Weighted clusters for the spin-1/2 Heisenberg model on a bond-depleted square lattice, J = (1, 1, 0.4, 1)

Spins 1/2 sit on an infinite square lattice with 1/6 of its bonds removed. Its 2D cell has six sites (A1, A2, B1 to B4), and A2(1,0) is A2 shifted by (1,0) cells. Each cell's ten bonds form four symmetry classes:
class 1, J₁ = 1: B1–B3, B2–B4 (making dimers)
class 2, J₂ = 1: A1–A2, A1–A2(1,0) (making chains)
class 3, J₃ = 0.4: A1–B1, A1–B2, A2–B3(−1,0), A2–B4 (making three-site paths)
class 4, J₄ = 1: B1–B2(0,−1), B3–B4(1,−1) (making dimers)
H = Σ J Sᵢ·Sⱼ counts each bond once, with ħ = 1. Bound the ground-state energy per site, e.

Bounds are rounded outwards (lower ones down, upper ones up). Unless stated otherwise, gaps and percentages come from the printed numbers.

Let c₁, c₂, c₃, c₄ be the means of ⟨S·S⟩ over each class. Then e = (1/3)c₁ + (1/3)c₂ + (4/15)c₃ + (1/3)c₄. Adding angular momenta shows c₁ + c₄ ≥ −1 on a two-arm star (B1, B3, B2(0,−1)), 2c₂ + c₃ ≥ −5/4 on a three-arm star (A1, A2, B1, A2(1,0)) and c₁ + c₃ + c₄ ≥ −5/4 on a three-arm star (B1, A1, B3, B2(0,−1)). Multiplying by 7/30, 1/6 and 0.1 and summing gives e ≥ −0.5667.

Any state bounds e from above. These repeat a unit along the given cell vectors, perhaps with commuting or disjoint gates on top, so that interval arithmetic can evaluate them on the infinite lattice.
optimized unit | repeated by | e ≤
twelve unentangled spins | (1,0) (0,2) | −0.3166
twelve spins with 20 commuting gates exp(−iθSᶻSᶻ), one a bond, in local axes | (1,0) (0,2) | −0.4498
one 16-site and one 8-site cluster | (2,0) (1,−2) | −0.4446
one 16-site and one 8-site cluster joined by five 4-site gates | (2,0) (1,−2) | −0.4686

For Anderson's cluster bound, spread one cell's total couplings, 2 for c₁, 2 for c₂, 1.6 for c₃ and 2 for c₄, over the matching terms in a cluster, to make an operator W. Averaged over its symmetry copies, ⟨W⟩ = 6e in the ground state, so e ≥ λ/6 for its lowest eigenvalue λ. The weights can be tuned, and other terms added with weights that cancel over equivalent places, since neither changes that average. These are six of 47 clusters tried with tuned weights, each the best trade-off of bound and simplicity in its size range, except V, picked as a weaker contrast:
I, B1 with its three neighbours and three further sites: B1, A1, B2(0,−1), B3, A2(1,0), A2, B4(1,−1)
II, B1 with its three neighbours and five further sites: B1, A1, B2(0,−1), B3, A2(1,0), A2, B4(0,−1), B4(1,−1), B2
III, B1 with its three neighbours and seven further sites: B1, A1, B2(0,−1), B3, A2(1,0), A2, B4(0,−1), B4(1,−1), A1(0,−1), B2, B3(−1,0)
IV, B1 with its three neighbours and nine further sites: B1, A1, B2(0,−1), B3, A2(1,0), A2, B4(0,−1), B4(1,−1), A1(0,−1), B2, B3(−1,0), A2(0,−1), A1(1,0)
V, A1 with its four neighbours and eight further sites: A1, A2, A2(1,0), B1, B2, B3, B4, B3(−1,0), B4(1,0), B1(0,1), B2(0,−1), B3(0,1), B4(0,−1)
VI, B1 with its three neighbours and ten further sites: B1, A1, B2(0,−1), B3, A2(1,0), A2, B4(0,−1), B4(1,−1), A1(0,−1), B2, B3(−1,0), A2(0,−1), A2(1,−1), A1(1,0)

The table has certified lower bounds on e, with the number of free weights in brackets. The gap is from a row's best bound to the best trial state's energy, relative to that energy's magnitude, 0.4686.
cluster | sites | bonds by class | equal weights | tuned weights | added pair terms | added four-site terms | gap | seconds
I | 7 | 1+2+2+2 | −0.5331 | −0.5311 (3) | −0.5294 (7) | −0.5294 (25) | 13% | 0.1
II | 9 | 2+2+3+2 | −0.5281 | −0.5122 (5) | −0.5054 (14) | −0.5052 (38) | 7.8% | 0.6
III | 11 | 2+2+5+3 | −0.5238 | −0.5085 (8) | −0.5018 (28) | not run | 7.1% | 0.8
IV | 13 | 2+4+6+3 | −0.5417 | −0.5053 (11) | −0.5005 (44) | not run | 6.8% | 8
V | 13 | 4+2+6+4 | −0.5366 | −0.5143 (4) | −0.5079 (14) | not run | 8.4% | 1
VI | 14 | 2+5+7+3 | −0.5301 | −0.5049 (13) | −0.5001 (56) | not run | 6.7% | 16
On VI, tuned weights close 41% of the gap from −0.5301 and added pair terms 7.8%. The 11 sites of III beat the 13 of V by 0.0061.

Number the sites of IV from 1 to 13. Each row's terms share its weight evenly.
for | terms | equal weight | mean in a ground state of that W | tuned weight
c₁ | 1–4 | 1 | −0.468 | 1.24
c₁ | 3–7 | 1 | −0.503 | 0.76
c₂ | 2–5 | 0.5 | −0.268 | 0.98
c₂ | 2–6 | 0.5 | −0.513 | 0.72
c₂ | 5–13 | 0.5 | −0.652 | 0.3
c₂ | 9–12 | 0.5 | −0.710 | 0
c₃ | 1–2 | 4/15 | −0.196 | 0.74
c₃ | 2–10 | 4/15 | −0.305 | 0.28
c₃ | 3–9 | 4/15 | −0.161 | 0.23
c₃ | 4–5 | 4/15 | −0.126 | 0.33
c₃ | 6–11 | 4/15 | −0.334 | 0
c₃ | 7–12 | 4/15 | −0.150 | 0.02
c₄ | 1–3 | 2/3 | −0.356 | 1.33
c₄ | 4–8 | 2/3 | −0.503 | 0.5
c₄ | 7–11 | 2/3 | −0.443 | 0.17
Equal weights let c₂ be −0.710 on 9–12 but −0.268 on the equivalent 2–5. Tuning gives these two terms the weights 0 and 0.98, and both means become −0.459 in a mixture of the tuned W's lowest states. For total Sᶻ = 1/2, 3/2, 5/2, 7/2, 9/2, W's lowest levels are −3.0317, −3.0264, −2.9501, −2.7954, −1.9823, and no other sector goes below the least of them. With these rounded weights, interval Cholesky factorization proves W ≥ −3.0318, so e ≥ −0.5053.

That optimum still tells apart operators that the lattice makes equivalent. Added terms equalize the sets (a), (b) and (c) in turn, each the best of up to four tried, using eight of the 33 further free weights.
set | added terms | mean just before its turn | weight
(a) | S·S on 1–12 | −0.147 | 0
(a) | S·S on 2–8 | −0.152 | −0.01
(a) | S·S on 3–5 | −0.131 | 0.1
(a) | S·S on 9–11 | −0.320 | −0.09
(b) | S·S on 4–10 | −0.141 | 0.03
(b) | S·S on 10–11 | −0.286 | −0.03
(c) | S·S on 1–5 | 0.155 | 0.03
(c) | S·S on 2–4 | 0.153 | −0.09
(c) | S·S on 3–12 | 0.153 | −0.07
(c) | S·S on 6–10 | 0.197 | 0.19
(c) | S·S on 7–9 | 0.152 | −0.06
The 15 earlier weights are now 1.15, 0.85, 1, 0.72, 0.29, −0.01, 0.66, 0.41, 0.27, 0.26, −0.03, 0.03, 1.33, 0.49, 0.18. With this rounding, W ≥ −3.0153, so e ≥ −0.5026, a gain of 0.0027. With unrounded weights, the three steps bring 44%, 24% and 32% of the gain. The table's −0.5005 comes from a separate certificate, with all 44 free weights tuned to seven decimals.

The best lower bound is the table's entry for VI with added pair terms, whose certificate isn't printed. So −0.5001 ≤ e ≤ −0.4686, which is 0.1520 to 0.1835 below the unentangled state's −0.3166. Quantum Monte Carlo on 960 sites at temperature 1/40 gives an uncertified −0.4744 ± 0.0001, 82% of the way from the lower bound to the upper.
uncertified mean | optimum of cluster VI | best trial state | difference × coefficient in e
c₁ | −0.4520 | −0.4328 | 0.0064
c₂ | −0.4635 | −0.4027 | 0.0203
c₃ | −0.1784 | −0.1983 | −0.0053
c₄ | −0.4419 | −0.4118 | 0.0100
The last column adds up to 0.0314, which differs from cluster VI's gap of 0.0315 owing to rounding.

Retuning cluster IV, without added terms, at other values of J₂ gives these bounds, beside its uncertified means:
J₂ | e ≥ | c₁ | c₂ | c₃ | c₄
0.25 | −0.3968 | −0.44 | −0.39 | −0.29 | −0.41
0.5 | −0.4310 | −0.45 | −0.43 | −0.26 | −0.42
0.75 | −0.4675 | −0.46 | −0.45 | −0.23 | −0.43
1.25 | −0.5440 | −0.46 | −0.47 | −0.18 | −0.44
1.5 | −0.5832 | −0.46 | −0.47 | −0.17 | −0.44
2 | −0.6630 | −0.47 | −0.48 | −0.14 | −0.44
Used as a trial state at another J₂, the original ground state has energy e + ((1/3)c₂)(J₂ − 1), which can't be below that row's bound. Since e ≤ −0.4686, J₂ = 2 gives c₂ ≥ (−0.6630 + 0.4686)/(1/3) ≥ −0.584 and J₂ = 0.25 gives c₂ ≤ (−0.3968 + 0.4686)/(−0.25) ≤ −0.287.